Ising model on the fcc lattice, with J₁, J₂, J₅ and h

The infinite fcc lattice consists of the integer points (x, y, z) with x + y + z even, with metric R² = x² + y² + z². Each site has a spin σ = ±1, and H = Σ J σᵢσⱼ − Σ h σᵢ, counting each pair once, with couplings labelled by symmetry class.

class | R² | example | pairs per site
1 | 2 | (0,0,0) to (1,1,0) | 6
2 | 4 | (0,0,0) to (2,0,0) | 3
5 | 10 | (0,0,0) to (3,1,0) | 12

Bound the ground-state energy per site, E₀, for (J₁, J₂, J₅, h) = (−4, 1, 1, 8), (4, −4, 1, 25), (5, −3, 2, 1), (−3, 2, 2, 26), (4, 1, 1, 1), (4, 4, 1, 1), (3, 1, 1, 45), (5, −4, −2, 11) and (3, 1, 1, 57).

With spatial averages M = ⟨σ⟩ and C = ⟨σᵢσⱼ⟩, the energy per site is E = 6J₁C₁ + 3J₂C₂ + 12J₅C₅ − hM. An inequality that holds in every state of a small cluster can be averaged over all the cluster's symmetry images. That makes it a linear constraint on these moments in any configuration, periodic or not. Below, a, b, c, … are the values on a cluster's sites, in order, and brackets give the classes of their pairs. Each step adds a constraint that the last optimum violates, and minimizes E again. The steps were picked from a wider search, with the final certificate known.

For (−4, 1, 1, 8), E = −8M − 24C₁ + 3C₂ + 12C₅. Term by term, E ≥ −47 at the moments (M, C₁, C₂, C₅) = (1, 1, −1, −1).
On the pair a (0,0,0), b (3,1,0) [in class 5], L₁ = ⟨(1−a)(1−b)⟩ = 1 − 2M + C₅ ≥ 0. It was −2 at the last optimum; now linear programming gives E ≥ −39 at (0, 1, −1, −1).
On the right triangle a (0,0,0), b (2,0,0), c (1,1,0) [ac, bc in class 1; ab in 2], ⟨(a+b−c)²⟩ = 3 − 4C₁ + 2C₂ ≥ 1, as the sum is odd, so L₂ = 1 − 2C₁ + C₂ ≥ 0. It was −2; now E ≥ −33 at (0, 1, 1, −1).
On (−2,0,0), (0,0,0), (1,1,0) [bc in 1; ab in 2; ac in 5], (a−b+c)² ≥ 1 gives L₃ = 1 − C₁ − C₂ + C₅ ≥ 0. It was −2; now E ≥ −21 at (0, 1/3, −1/3, −1).
On (0,0,0), (3,1,0), (0,2,0) [ac in 2; ab, bc in 5], (a+b+c)² ≥ 1 gives L₄ = 1 + C₂ + 2C₅ ≥ 0. It was −4/3; now E ≥ −20 at (1/4, 1/2, 0, −1/2).
On a (0,0,0), b (1,1,0), c (3,1,0), d (0,2,0) [ab, bd in 1; ad, bc in 2; ac, cd in 5], ⟨(a−b+c+d−1)²⟩ = 5 − 4M − 4C₁ + 4C₅ ≥ 1, so L₅ = 1 − M − C₁ + C₅ ≥ 0. It was −1/4; now E ≥ −18 at (0, 1/2, 0, −1/2).
The certificate is E + 18 = (25/4)L₂ + (7/2)L₃ + (1/4)L₄ + 8L₅, in which no term is negative. From above, a search of periodic cells suggests σ = −1 only where x + y − z ≡ 0, 2 mod 8 (4-site cell). Per cell 6 of 24, 6 of 12 and 36 of 48 pairs are antiparallel, which matches the optimum, so E₀ = −18.
Relative to the ordering energy (a uniformly random configuration’s energy minus this one’s), 18, the gap went 161%, 117%, 83%, 17%, 11%, 0, and dropping one constraint reopens it to 50% (L₂), 39% (L₃), 1.9% (L₄) or 11% (L₅). For general couplings the multipliers are (3J₂ − 9J₁ − 6J₅ − h)/4 on L₂, (6J₅ − 3J₁ − 3J₂ − h)/2 on L₃, (3J₁ + 3J₂ + 18J₅ − h)/4 on L₄ and h on L₅. Varying h alone, the proof holds for 0 ≤ h ≤ 9. Above 9 the structure is beaten by σ = +1 everywhere, with moments (1, 1, 1, 1).

For (4, −4, 1, 25), E = −25M + 24C₁ − 12C₂ + 12C₅. With L₁ to L₅, E ≥ −49 at (1, −1, 1, 1).
On (0,0,0), (1,1,0) [in class 1], L₆ = ⟨(1−a)(1−b)⟩ = 1 − 2M + C₁ ≥ 0. It was −2; now E ≥ −48 at (0, −1, 1, −1).
On (0,0,0), (3,1,0), (0,1,1) [ac in 1; ab, bc in 5], (a+b+c)² ≥ 1 gives L₇ = 1 + C₁ + 2C₅ ≥ 0. It was −2; now E ≥ −36 at (0, −1, 1, 0).
On the sites of L₃, (b+c−a)² ≥ 1 gives L₈ = 1 + C₁ − C₂ − C₅ ≥ 0. It was −1; now E ≥ −97/3 at (1/3, −1/3, 1, −1/3).
On the tetrahedron a (0,0,0), b (3,1,0), c (3,0,1), d (0,1,1) [ad, bc in 1; ab, ac, bd, cd in 5], ⟨(a+b+c+d−1)²⟩ = 5 − 8M + 4C₁ + 8C₅ ≥ 1, so L₉ = 1 − 2M + C₁ + 2C₅ ≥ 0. It was −2/3; now E ≥ −49/2 at (1/2, 0, 1, 0).
The certificate is E + 49/2 = (3/4)L₆ + (23/2)L₈ + (47/4)L₉ + (1/2)(1 − C₂). Take σ = −1 only at (0,0,0), with periods (2,0,0), (0,2,0), (0,0,2) (4-site cell, L1₂ order). Per cell 12 of 24, 0 of 12 and 24 of 48 pairs are antiparallel, which matches the optimum, so E₀ = −49/2.
Relative to the ordering energy, 49/2, the gap went 100%, 96%, 47%, 32%, 0, and dropping one constraint reopens it to 2.0% (L₆), 47% (L₈) or 32% (L₉). For general couplings the multipliers are (3h − 12J₁ − 24J₅)/4 on L₆, (12J₁ − h)/2 on L₈, (12J₁ + 24J₅ − h)/4 on L₉ and (h − 12J₁ − 6J₂)/2 on (1 − C₂). Varying h alone, the proof holds for 24 ≤ h ≤ 48. Below 24 the structure is beaten by σ = −1 only where y ≡ 0 mod 2 (2-site cell, L1₀ order), with moments (0, −1/3, 1, −1/3).

For (5, −3, 2, 1), E = −M + 30C₁ − 9C₂ + 24C₅. With L₁ to L₉, E ≥ −30 at (0, −1, 0, 0).
On (0,0,0), (1,1,0), (1,0,1) [all pairs in class 1], (a+b+c)² ≥ 1 gives L₁₀ = 1 + 3C₁ ≥ 0. It was −2; now E ≥ −27 at (0, −1/3, 1, −1/3).
The certificate is E + 27 = (23/2)L₇ + (1/2)L₉ + 6L₁₀ + 9(1 − C₂). Take σ = −1 only where y ≡ 0 mod 2 (2-site cell, L1₀ order). Per cell 8 of 12, 0 of 6 and 16 of 24 pairs are antiparallel, which matches the optimum, so E₀ = −27.
Relative to the ordering energy, 27, the gap went 11%, 0, and dropping one constraint reopens it to 23% (L₇), 1.2% (L₉) or 11% (L₁₀). The simpler choice of σ = +1 everywhere has moments (1, 1, 1, 1), so the certificate's nonzero terms are L₇ = 4, L₉ = 2 and L₁₀ = 4, and it lies (23/2)·4 + (1/2)·2 + 6·4 = 71 above the lower bound.

For (−3, 2, 2, 26), E = −26M − 18C₁ + 6C₂ + 24C₅. With L₁ to L₁₀, E ≥ −74/3 at (1/3, 1/3, −1/3, −1/3).
The certificate is E + 74/3 = (22/3)L₁ + (10/3)L₂ + (8/3)L₄ + (34/3)L₅. Take σ = −1 only where x + y − z ≡ 0 mod 3 (3-site cell). Per cell 6 of 18, 6 of 9 and 24 of 36 pairs are antiparallel, which matches the optimum, so E₀ = −74/3.
Relative to the ordering energy, 74/3, dropping one constraint reopens the gap to 2.7% (L₁), 14% (L₂) or 11% (L₅). Dropping just L₄ costs nothing. As C₂ = −1/3 + (2/3)L₁ + (2/3)L₂ + (1/3)L₄ − (4/3)L₅, any configuration within ε of E₀ has −1/3 − (2/17)ε ≤ C₂ ≤ −1/3 + (1/5)ε.

For (4, 1, 1, 1), E = −M + 24C₁ + 3C₂ + 12C₅. With L₁ to L₁₀, E ≥ −13 at (0, −1/3, −1/3, −1/3).
On a (1,−1,0), b (0,0,0), c (2,0,0), d (1,1,0), e (1,0,1) [ab, ac, ae, bd, be, cd, ce, de in 1; ad, bc in 2], ⟨(a+b+c+d+e)²⟩ = 5 + 16C₁ + 4C₂ ≥ 1, so L₁₁ = 1 + 4C₁ + C₂ ≥ 0. It was −2/3; now E ≥ −11 at (0, −1/3, 1/3, −1/3).
The certificate is E + 11 = (11/2)L₇ + (1/2)L₉ + 2L₁₀ + 3L₁₁. Take σ = −1 only where 2x + z ≡ 0, 1 mod 4 (4-site cell, chalcopyrite-like order). Per cell 16 of 24, 4 of 12 and 32 of 48 pairs are antiparallel, which matches the optimum, so E₀ = −11.
Relative to the ordering energy, 11, the gap went 18%, 0, and dropping one constraint reopens it to 38% (L₇), 3.0% (L₉), 6.6% (L₁₀) or 18% (L₁₁). The simpler choice of σ = −1 only where y ≡ 0 mod 2 (2-site cell, L1₀ order) has moments (0, −1/3, 1, −1/3), so the certificate's nonzero term is L₁₁ = 2/3, and it lies 3·(2/3) = 2 above the lower bound.

For (4, 4, 1, 1), E = −M + 24C₁ + 12C₂ + 12C₅. With L₁ to L₁₁, E ≥ −25/2 at (1/2, 0, −1, 0).
On the square a (1,−1,0), b (0,0,0), c (2,0,0), d (1,1,0) [ab, ac, bd, cd in 1; ad, bc in 2], ⟨(a+b+c+d−1)²⟩ = 5 − 8M + 8C₁ + 4C₂ ≥ 1, so L₁₂ = 1 − 2M + 2C₁ + C₂ ≥ 0. It was −1; now E ≥ −85/7 at (1/7, −1/7, −3/7, −2/7).
On a (1,0,−1), b (0,0,0), c (2,0,0), d (1,3,0), e (1,0,1) [ab, ac, be, ce in 1; ae, bc in 2; ad, bd, cd, de in 5], ⟨(a+b+c+d+e)²⟩ = 5 + 8C₁ + 4C₂ + 8C₅ ≥ 1, so L₁₃ = 1 + 2C₁ + C₂ + 2C₅ ≥ 0. It was −2/7; now E ≥ −12 at (0, 0, −1, 0).
The certificate is E + 12 = (11/2)L₄ + (11/2)L₁₁ + (1/2)L₁₂ + (1/2)L₁₃. Take σ = −1 only where x + y − z ≡ 0 mod 4 (2-site cell, L1₁ order). Per cell 6 of 12, 6 of 6 and 12 of 24 pairs are antiparallel, which matches the optimum, so E₀ = −12.
Relative to the ordering energy, 12, the gap went 4.2%, 1.2%, 0, and dropping one constraint reopens it to 31% (L₁₁), 4.2% (L₁₂) or 1.2% (L₁₃). Dropping just L₄ costs nothing. As C₁ = −(1/2)L₄ + (1/2)L₁₃, any configuration within ε of E₀ has −(1/11)ε ≤ C₁ ≤ ε.

For (3, 1, 1, 45), E = −45M + 18C₁ + 3C₂ + 12C₅. With L₁ to L₁₃, E ≥ −45/2 at (1/2, 0, 0, 0).
On a (1,0,−1), b (0,0,0), c (2,0,0), d (1,1,0), e (1,3,0), f (1,0,1) [ab, ac, ad, bd, bf, cd, cf, df in 1; af, bc, de in 2; ae, be, ce, ef in 5], ⟨(a+b+c+d+e+f−3)²⟩ = 15 − 36M + 16C₁ + 6C₂ + 8C₅ ≥ 1, so L₁₄ = 7 − 18M + 8C₁ + 3C₂ + 4C₅ ≥ 0. It was −2; now E ≥ −41/2 at (1/2, 0, 2/3, 0).
The certificate is E + 41/2 = (7/2)L₁ + (31/4)L₆ + (9/4)L₉ + L₁₄. Take σ = −1 only where 2x + z ≡ 0 mod 4 (4-site cell, D0₂₂ order). Per cell 12 of 24, 2 of 12 and 24 of 48 pairs are antiparallel, which matches the optimum, so E₀ = −41/2.
Relative to the ordering energy, 41/2, the gap went 9.8%, 0, and dropping one constraint reopens it to 4.3% (L₁), 4.0% (L₆), 7.3% (L₉) or 9.8% (L₁₄). For general couplings the multipliers are (h − 12J₁ − 2J₂)/2 on L₁, (12J₁ − 26J₂ − 24J₅ + h)/4 on L₆, (12J₁ − 6J₂ + 24J₅ − h)/4 on L₉ and J₂ on L₁₄. Varying h alone, the proof holds for 38 ≤ h ≤ 54.

For (5, −4, −2, 11), E = −11M + 30C₁ − 12C₂ − 24C₅. With L₁ to L₁₄, E ≥ −149/5 at (1/5, −1/5, −1/5, 1).
On the sites of L₇, (a−b+c)² ≥ 1 gives L₁₅ = 1 + C₁ − 2C₅ ≥ 0. It was −6/5; now E ≥ −77/3 at (1/3, −1/3, 1/3, 1/3).
On the tetrahedron a (−2,0,0), b (0,0,0), c (1,1,0), d (1,0,1) [bc, bd, cd in 1; ab in 2; ac, ad in 5], ⟨(b+c+d−a−1)²⟩ = 5 − 4M + 6C₁ − 2C₂ − 4C₅ ≥ 1, so L₁₆ = 2 − 2M + 3C₁ − C₂ − 2C₅ ≥ 0. It was −2/3; now E ≥ −22 at (0, −1/3, 1/3, 1/3).
On a (0,0,0), b (2,0,0), c (1,1,0), d (1,3,0), e (1,0,1) [ac, ae, bc, be, ce in 1; ab, cd in 2; ad, bd, de in 5], ⟨(a+b+c−d+e)²⟩ = 5 + 10C₁ − 6C₅ ≥ 1, so L₁₇ = 2 + 5C₁ − 3C₅ ≥ 0. It was −2/3; now E ≥ −149/7 at (1/7, −1/7, 3/7, 3/7).
On a (1,0,−1), b (1,−1,0), c (−2,0,0), d (0,0,0), e (2,0,0), f (1,1,0), g (1,3,0), k (1,0,1), l (1,0,3), add these lines, whose means follow the arrows:
  4(c + g + l) − 5(a + b + e) − 7(d + f + k) → −24M
  6(df + dk + fk) + 5(ad + af + bd + bk + ef + ek) + 3(ab + ae + be) → 57C₁
  3(ak + bf + de) − 6(cd + fg + kl) → −9C₂
  −3(cf + ck + dg + dl + fl + gk) − 4(ac + ag + bc + bl + eg + el) → −42C₅
Over 2⁹ states the least sum is −30, so L₁₈ = 10 − 8M + 19C₁ − 3C₂ − 14C₅ ≥ 0. It was −8/7; now E ≥ −61/3 at (1/3, 1/9, 5/9, 5/9).
The certificate is E + 61/3 = (22/3)L₈ + (1/3)L₁₅ + (13/6)L₁₆ + (5/6)L₁₈. Take σ = −1 only where z ≡ 0 mod 3 (3-site cell). Per cell 8 of 18, 2 of 9 and 8 of 36 pairs are antiparallel, which matches the optimum, so E₀ = −61/3.
Relative to the ordering energy, 61/3, the gap went 47%, 26%, 8.2%, 4.7%, 0, and dropping one constraint reopens it to 19% (L₈), 0.82% (L₁₅), 3.3% (L₁₆) or 4.7% (L₁₈). The simpler choice of σ = +1 everywhere has moments (1, 1, 1, 1), so the certificate's nonzero term is L₁₈ = 4, and it lies (5/6)·4 = 10/3 above the lower bound.

For (3, 1, 1, 57), E = −57M + 18C₁ + 3C₂ + 12C₅. With L₁ to L₁₈, E ≥ −82/3 at (7/9, 5/9, 1/9, 5/9).
On (0,0,0), (2,0,0) [in class 2], L₁₉ = ⟨(1−a)(1−b)⟩ = 1 − 2M + C₂ ≥ 0. It was −4/9; now E ≥ −27 at (2/3, 1/3, 1/3, 1/3).
On a (1,0,−1), b (0,1,−1), c (1,−1,0), d (0,0,0), e (2,0,0), f (−1,1,0), g (1,1,0), k (0,2,0), l (0,−1,1), m (−1,0,1), o (1,0,1), p (0,1,1), r (2,1,1), s (1,2,1), t (0,0,2), u (1,1,2), add:
  −6(a + b + c + e + f + k + l + m + r + s + t + u) − 8(d + g + o + p) → −104M
  ab + ac + ad + ae + ag + bd + bf + bg + bk + cd + ce + cl + co + df + dg + dl + dm + do + dp + eg + eo + er + fk + fm + fp + gk + go + gp + gr + gs + kp + ks + lm + lo + lt + mp + mt + op + or + ot + ou + ps + pt + pu + rs + ru + su + tu → 48C₁
  ao + bp + cg + de + dk + dt + fg + gu + lp + mo + os + pr → 12C₂
  at + au + bt + bu + ck + cs + ef + em + fr + kl + ls + mr → 12C₅
Over 2¹⁶ states the least sum is −44, so L₂₀ = 11 − 26M + 12C₁ + 3C₂ + 3C₅ ≥ 0. It was −1/3; now E ≥ −267/10 at (7/10, 2/5, 2/5, 2/5).
The certificate is E + 267/10 = (93/10)L₁ + (36/5)L₆ + (3/10)L₁₉ + (9/10)L₂₀. Take σ = −1 only at (0,0,0), (2,0,0), (3,2,1), (1,1,2), (1,3,2), (3,2,3), with periods (4,0,0), (0,4,0), (0,0,4) (32-site cell). Per cell 72 of 192, 24 of 96 and 144 of 384 pairs are antiparallel, and the moments are (5/8, 1/4, 1/2, 1/4), so −267/10 ≤ E₀ ≤ −213/8. The gap, (3/10)·(1/4) = 3/40, comes from L₁₉ = 1/4. The search did not close it.
Relative to the ordering energy, 213/8, the gap went 2.7%, 1.4%, 0.28%, and dropping one constraint widens it to 10% (L₁), 3.3% (L₆), 0.70% (L₁₉) or 1.4% (L₂₀). The simpler choice of σ = −1 only where 2x + z ≡ 0 mod 4 (4-site cell, D0₂₂ order) has moments (1/2, 0, 2/3, 0), so the certificate's nonzero term is L₁₉ = 2/3, and it lies (3/10)·(2/3) = 1/5 above the lower bound.

The searches whose results were kept took 3 s.